Ising model on the fcc lattice, with J₁, J₂, J₃, J₅, J₆ and h

The infinite fcc lattice consists of the integer points (x, y, z) with x + y + z even, with metric R² = x² + y² + z². Each site has a spin σ = ±1, and H = Σ J σᵢσⱼ − Σ h σᵢ, counting each pair once, with couplings labelled by symmetry class.

class | R² | example | pairs per site
1 | 2 | (0,0,0) to (1,1,0) | 6
2 | 4 | (0,0,0) to (2,0,0) | 3
3 | 6 | (0,0,0) to (2,1,1) | 12
5 | 10 | (0,0,0) to (3,1,0) | 12
6 | 12 | (0,0,0) to (2,2,2) | 4

Bound the ground-state energy per site, E₀, for (J₁, J₂, J₃, J₅, J₆, h) = (4, −1, 1, 1, −1, 41), (6, −5, 5, −6, 1, 1), (−8, 2, 9, 2, 7, 13) and (12, 10, 6, 3, 1, 239).

With spatial averages M = ⟨σ⟩ and C = ⟨σᵢσⱼ⟩, the energy per site is E = 6J₁C₁ + 3J₂C₂ + 12J₃C₃ + 12J₅C₅ + 4J₆C₆ − hM. An inequality that holds in every state of a small cluster can be averaged over all the cluster's symmetry images. That makes it a linear constraint on these moments in any configuration, periodic or not. Below, a, b, c, … are the values on a cluster's sites, in order, and brackets give the classes of their pairs. Each step adds a constraint that the last optimum violates, and minimizes E again. The steps were picked from a wider search, with the final certificate known.

For (4, −1, 1, 1, −1, 41), E = −41M + 24C₁ − 3C₂ + 12C₃ + 12C₅ − 4C₆. Term by term, E ≥ −96 at the moments (M, C₁, C₂, C₃, C₅, C₆) = (1, −1, 1, −1, −1, 1).
On the pair a (0,0,0), b (2,1,1) [in class 3], L₁ = ⟨(1−a)(1−b)⟩ = 1 − 2M + C₃ ≥ 0. It was −2 at the last optimum; now linear programming gives E ≥ −72 at (1, −1, 1, 1, −1, 1).
On (0,0,0), (3,1,0) [in class 5], L₂ = ⟨(1−a)(1−b)⟩ = 1 − 2M + C₅ ≥ 0. It was −2; now E ≥ −55 at (0, −1, 1, −1, −1, 1).
On the equilateral triangle a (0,0,0), b (1,1,0), c (1,0,1) [all pairs in class 1], ⟨(a+b+c)²⟩ = 3 + 6C₁ ≥ 1, as the sum is odd, so L₃ = 1 + 3C₁ ≥ 0. It was −2; now E ≥ −39 at (0, −1/3, 1, −1, −1, 1).
On (0,0,0), (1,1,0), (2,2,2) [ab in class 1; bc in 3; ac in 6], (b+c−a)² ≥ 1 gives L₄ = 1 − C₁ + C₃ − C₆ ≥ 0. It was −2/3; now E ≥ −110/3 at (1/3, −1/3, 1, −1/3, −1/3, 1).
On the tetrahedron a (0,0,0), b (3,1,0), c (3,0,1), d (0,1,1) [ad, bc in 1; ab, ac, bd, cd in 5], ⟨(a+b+c+d−1)²⟩ = 5 − 8M + 4C₁ + 8C₅ ≥ 1, so L₅ = 1 − 2M + C₁ + 2C₅ ≥ 0. It was −2/3; now E ≥ −103/3 at (2/3, −1/3, 1, 1/3, 1/3, 1).
On the regular tetrahedron a (0,0,0), b (1,1,0), c (1,0,1), d (0,1,1) [all pairs in class 1], ⟨(a+b+c+d−1)²⟩ = 5 − 8M + 12C₁ ≥ 1, so L₆ = 1 − 2M + 3C₁ ≥ 0. It was −4/3; now E ≥ −85/3 at (0, −1/3, 1, −1, −1/3, 1/3).
On (0,0,0), (2,0,0), (0,1,1) [ac in 1; ab in 2; bc in 3], (b+c−a)² ≥ 1 gives L₇ = 1 − C₁ − C₂ + C₃ ≥ 0. It was −2/3; now E ≥ −55/2 at (1/2, 0, 1, 0, 0, 1).
The certificate is E + 55/2 = (27/4)L₁ + 4L₄ + 6L₅ + (31/4)L₆ + (5/4)L₇ + (7/4)(1 − C₂), in which no term is negative. From above, a search of periodic cells suggests σ = −1 only at (0,0,0), with periods (2,0,0), (0,2,0), (0,0,2) (4-site cell, L1₂ order). Per cell 12 of 24, 0 of 12, 24 of 48, 24 of 48 and 0 of 16 pairs are antiparallel, which matches the optimum, so E₀ = −55/2.
Relative to the ordering energy (a uniformly random configuration’s energy minus this one’s), 55/2, the gap went 249%, 162%, 100%, 42%, 33%, 25%, 3.0%, 0, and dropping one constraint reopens it to 18% (L₁), 5.5% (L₄), 25% (L₅), 25% (L₆) or 3.0% (L₇). The simpler choice of σ = −1 only where y ≡ 0 mod 2 (2-site cell, L1₀ order) has moments (0, −1/3, 1, −1/3, −1/3, 1), so the certificate's nonzero term is L₁ = 2/3, and it lies (27/4)·(2/3) = 9/2 above the lower bound.

For (6, −5, 5, −6, 1, 1), E = −M + 36C₁ − 15C₂ + 60C₃ − 72C₅ + 4C₆. With L₁ to L₇, E ≥ −153 at (0, −1/3, 1/3, −1, 1, −1).
On (0,0,0), (3,1,0), (0,1,1) [ac in 1; ab, bc in 5], (a−b+c)² ≥ 1 gives L₈ = 1 + C₁ − 2C₅ ≥ 0. It was −4/3; now E ≥ −105 at (0, −1/3, 1/3, −1, 1/3, −1).
On (1,2,−1), (0,0,0), (2,1,1) [all pairs in class 3], (a+b+c)² ≥ 1 gives L₉ = 1 + 3C₃ ≥ 0. It was −2; now E ≥ −75 at (0, −1/3, 1, −1/3, 1/3, −1).
On (−2,0,0), (0,0,0), (1,1,0) [bc in 1; ab in 2; ac in 5], (b+c−a)² ≥ 1 gives L₁₀ = 1 + C₁ − C₂ − C₅ ≥ 0. It was −2/3; now E ≥ −206/3 at (1/3, 1/9, 5/9, −1/3, 5/9, −1).
On (0,0,0), (2,2,2) [in class 6], L₁₁ = ⟨(1−a)(1−b)⟩ = 1 − 2M + C₆ ≥ 0. It was −2/3; now E ≥ −205/3 at (0, 1/9, 5/9, −1/3, 5/9, −1).
On (0,0,0), (3,1,0), (1,−1,2) [ac in 3; ab in 5; bc in 6], (b+c−a)² ≥ 1 gives L₁₂ = 1 − C₃ − C₅ + C₆ ≥ 0. It was −2/9; now E ≥ −608/9 at (1/9, 1/9, 5/9, −1/3, 5/9, −7/9).
On the tetrahedron a (0,3,1), b (0,0,0), c (3,1,0), d (2,1,3) [ab, bc, cd in 5; da in 6], one of a = b, b = c, c = d, d ≠ a must fail. Their failure rates obey 3(1 − C₅)/2 + (1 + C₆)/2 ≥ 1, or L₁₃ = 2 − 3C₅ + C₆ ≥ 0. It was −4/9; now E ≥ −66 at (1/3, 1/9, 5/9, −1/3, 5/9, −1/3).
The certificate is E + 66 = (1/2)L₁ + L₇ + 23L₈ + (39/2)L₉ + 14L₁₀ + 4L₁₃. Take σ = −1 only where z ≡ 0 mod 3 (3-site cell). Per cell 8 of 18, 2 of 9, 24 of 36, 8 of 36 and 8 of 12 pairs are antiparallel, which matches the optimum, so E₀ = −66.
Relative to the ordering energy, 66, the gap went 132%, 59%, 14%, 4.0%, 3.5%, 2.4%, 0, and dropping one constraint reopens it to 0.81% (L₇), 44% (L₈), 59% (L₉), 14% (L₁₀) or 2.4% (L₁₃). Dropping just L₁ costs nothing. As C₆ = −1/3 − L₇ − 2L₈ + (1/3)L₉ + L₁₀ + L₁₃, any configuration within ε of E₀ has −1/3 − ε ≤ C₆ ≤ −1/3 + (1/4)ε.

For (−8, 2, 9, 2, 7, 13), E = −13M − 48C₁ + 6C₂ + 108C₃ + 24C₅ + 28C₆. With L₁ to L₁₃, E ≥ −142 at (0, 1, −1, −1/3, −1, −1).
On (0,0,0), (1,1,0), (−1,0,1) [ab, ac in 1; bc in 3], (b+c−a)² ≥ 1 gives L₁₄ = 1 − 2C₁ + C₃ ≥ 0. It was −4/3; now E ≥ −317/3 at (−1/3, 1/3, −1, −1/3, −1, −1).
On the sites of L₁₂, (a+b+c)² ≥ 1 gives L₁₅ = 1 + C₃ + C₅ + C₆ ≥ 0. It was −4/3; now E ≥ −239/3 at (1/3, 1/3, −1, −1/3, −1/3, −1/3).
On (0,0,0), (2,0,0) [in class 2], L₁₆ = ⟨(1−a)(1−b)⟩ = 1 − 2M + C₂ ≥ 0. It was −2/3; now E ≥ −78 at (0, 1/3, −1, −1/3, 1/3, −1).
On (0,0,0), (2,0,0), (1,1,0) [ac, bc in 1; ab in 2], (a+b−c)² ≥ 1 gives L₁₇ = 1 − 2C₁ + C₂ ≥ 0. It was −2/3; now E ≥ −227/3 at (1/3, 1/3, −1/3, −1/3, −1/3, −1/3).
On the tetrahedron a (1,2,−1), b (2,0,0), c (−1,0,1), d (0,2,2) [ab, cd in 3; ad, bc in 5; ac, bd in 6], ⟨(a+b+c+d−1)²⟩ = 5 − 8M + 4C₃ + 4C₅ + 4C₆ ≥ 1, so L₁₈ = 1 − 2M + C₃ + C₅ + C₆ ≥ 0. It was −2/3; now E ≥ −74 at (0, 1/3, −1/3, −1/3, 1/3, −1).
On a (2,1,−1), b (0,0,0), c (1,1,0), d (0,2,0), e (2,1,1) [ac, bc, cd, ce in 1; ae, bd in 2; ab, ad, be, de in 3], ⟨(a+b−c+d+e)²⟩ = 5 − 8C₁ + 4C₂ + 8C₃ ≥ 1, so L₁₉ = 1 − 2C₁ + C₂ + 2C₃ ≥ 0. It was −2/3; now E ≥ −70 at (0, 1/3, 1/3, −1/3, 1/3, −1).
The certificate is E + 70 = 12L₇ + 12L₉ + (35/2)L₁₅ + (13/2)L₁₈ + 18L₁₉ + 4(1 + C₆). Take σ = −1 only where z ≡ 0, 1 mod 4 (4-site cell). Per cell 8 of 24, 4 of 12, 32 of 48, 16 of 48 and 16 of 16 pairs are antiparallel, which matches the optimum, so E₀ = −70.
Relative to the ordering energy, 70, the gap went 103%, 51%, 14%, 11%, 8.1%, 5.7%, 0, and dropping one constraint reopens it to 30% (L₉), 33% (L₁₅), 2.4% (L₁₈) or 5.7% (L₁₉). Dropping just L₇ costs nothing. For general couplings the multipliers are −2J₁ − 2J₂ on L₇, 2J₁ + 4J₃ − 4J₅ on L₉, (24J₅ − h)/2 on L₁₅, h/2 on L₁₈, J₂ − 2J₁ on L₁₉ and 4J₆ − 12J₅ on (1 + C₆). Varying J₃ alone, the proof holds for J₃ ≥ 6.

For (12, 10, 6, 3, 1, 239), E = −239M + 72C₁ + 30C₂ + 72C₃ + 36C₅ + 4C₆. With L₁ to L₁₉, E ≥ −1127/9 at (1/3, −1/9, −1/3, −1/3, −1/9, 1/9).
On a (0,0,0), b (2,0,0), c (1,1,0), d (0,−1,1), e (2,−1,1), f (1,1,2) [ac, ad, bc, be in 1; ab, cf, de in 2; ae, af, bd, bf, cd, ce, df, ef in 3], ⟨(a+b+c+d+e+f−3)²⟩ = 15 − 36M + 8C₁ + 6C₂ + 16C₃ ≥ 1, so L₂₀ = 7 − 18M + 4C₁ + 3C₂ + 8C₃ ≥ 0. It was −28/9; now E ≥ −203/2 at (1/2, 0, 0, 1/4, 0, 0).
On a (1,0,−1), b (0,0,0), c (2,0,0), d (1,1,0), e (1,3,0), f (1,0,1) [ab, ac, ad, bd, bf, cd, cf, df in 1; af, bc, de in 2; ae, be, ce, ef in 5], ⟨(a+b+c+d+e+f−3)²⟩ = 15 − 36M + 16C₁ + 6C₂ + 8C₅ ≥ 1, so L₂₁ = 7 − 18M + 8C₁ + 3C₂ + 4C₅ ≥ 0. It was −2; now E ≥ −199/2 at (1/2, 0, 2/3, 0, 0, 0).
On a (1,0,−1), b (0,1,−1), c (3,1,0), d (2,2,0), e (1,3,0), f (1,0,1), g (0,1,1), add these lines, whose means follow the arrows:
  −3(c + e) − 6(a + b + d + f + g) → −36M
  2(ab + fg) + cd + de → 6C₁
  2(af + bg) → 4C₂
  2(ad + ag + bd + bf + df + dg) + ac + be + cf + eg → 16C₃
  ae + bc + cg + ef → 4C₅
Over 2⁷ states the least sum is −14, so L₂₂ = 7 − 18M + 3C₁ + 2C₂ + 8C₃ + 2C₅ ≥ 0. It was −2/3; now E ≥ −1145/12 at (1/4, −1/6, −1/6, −1/6, −1/6, −1/6).
On a (1,−1,0), b (0,0,0), c (1,1,0), d (0,2,0), e (−1,0,1), f (1,0,1), g (0,1,1), k (2,1,1), add:
  −3(a + b + c + d + e + f + g + k) → −24M
  ab + af + bc + be + bf + bg + cd + cf + cg + ck + dg + eg + fg + fk → 14C₁
  ac + bd + ef + gk → 4C₂
  ae + ag + ak + bk + ce + de + df + dk → 8C₃
  ad + ek → 2C₅
Over 2⁸ states the least sum is −8, so L₂₃ = 4 − 12M + 7C₁ + 2C₂ + 4C₃ + C₅ ≥ 0. It was −4/3; now E ≥ −9035/98 at (45/98, 6/49, 10/49, 4/49, −4/49, −4/49).
On a (1,0,−1), b (0,1,−1), c (−1,−1,0), d (2,2,0), e (2,−1,1), f (−1,2,1), g (0,0,2), k (1,1,2), add:
  −6(c + d + e + f) − 12(a + b + g + k) → −72M
  4(ab + gk) → 8C₁
  2(ac + ad + ae + bc + bd + bf + cg + dk + eg + ek + fg + fk) → 24C₃
  4(ag + ak + bg + bk) + ce + cf + de + df → 20C₅
  2(af + be + ck + dg) → 8C₆
Over 2⁸ states the least sum is −28, so L₂₄ = 7 − 18M + 2C₁ + 6C₃ + 5C₅ + 2C₆ ≥ 0. It was −54/49; now E ≥ −1542/17 at (8/17, 3/17, −1/17, 2/17, 1/17, 1/17).
The certificate is E + 1542/17 = (143/68)L₁₆ + (4/17)L₂₀ + (195/68)L₂₁ + (89/17)L₂₂ + (69/17)L₂₃ + 2L₂₄. Take σ = −1 only at (0,0,0), with periods (1,0,1), (1,2,−1), (−1,2,1) (4-site cell). Per cell 10 of 24, 6 of 12, 20 of 48, 20 of 48 and 8 of 16 pairs are antiparallel, and the moments are (1/2, 1/6, 0, 1/6, 1/6, 0), so −1542/17 ≤ E₀ ≤ −179/2. The gap, (89/17)·(1/6) + 2·(1/6) = 41/34, comes from L₂₂ = 1/6 and L₂₄ = 1/6. The search did not close it.
Relative to the ordering energy, 179/2, the gap went 40%, 13%, 11%, 6.6%, 3.0%, 1.3%, and dropping one constraint widens it to 1.9% (L₁₆), 1.4% (L₂₀), 4.0% (L₂₁), 3.7% (L₂₂), 6.6% (L₂₃) or 3.0% (L₂₄). The simpler choice of σ = −1 only where x + y − z ≡ 0 mod 3 (3-site cell) has moments (1/3, 1/3, −1/3, 0, −1/3, 0), so the certificate's nonzero terms are L₂₀ = 4/3, L₂₁ = 4/3, L₂₂ = 2/3 and L₂₃ = 4/3, and it lies (4/17)·(4/3) + (195/68)·(4/3) + (89/17)·(2/3) + (69/17)·(4/3) = 665/51 above the lower bound.

The searches whose results were kept took 2 s.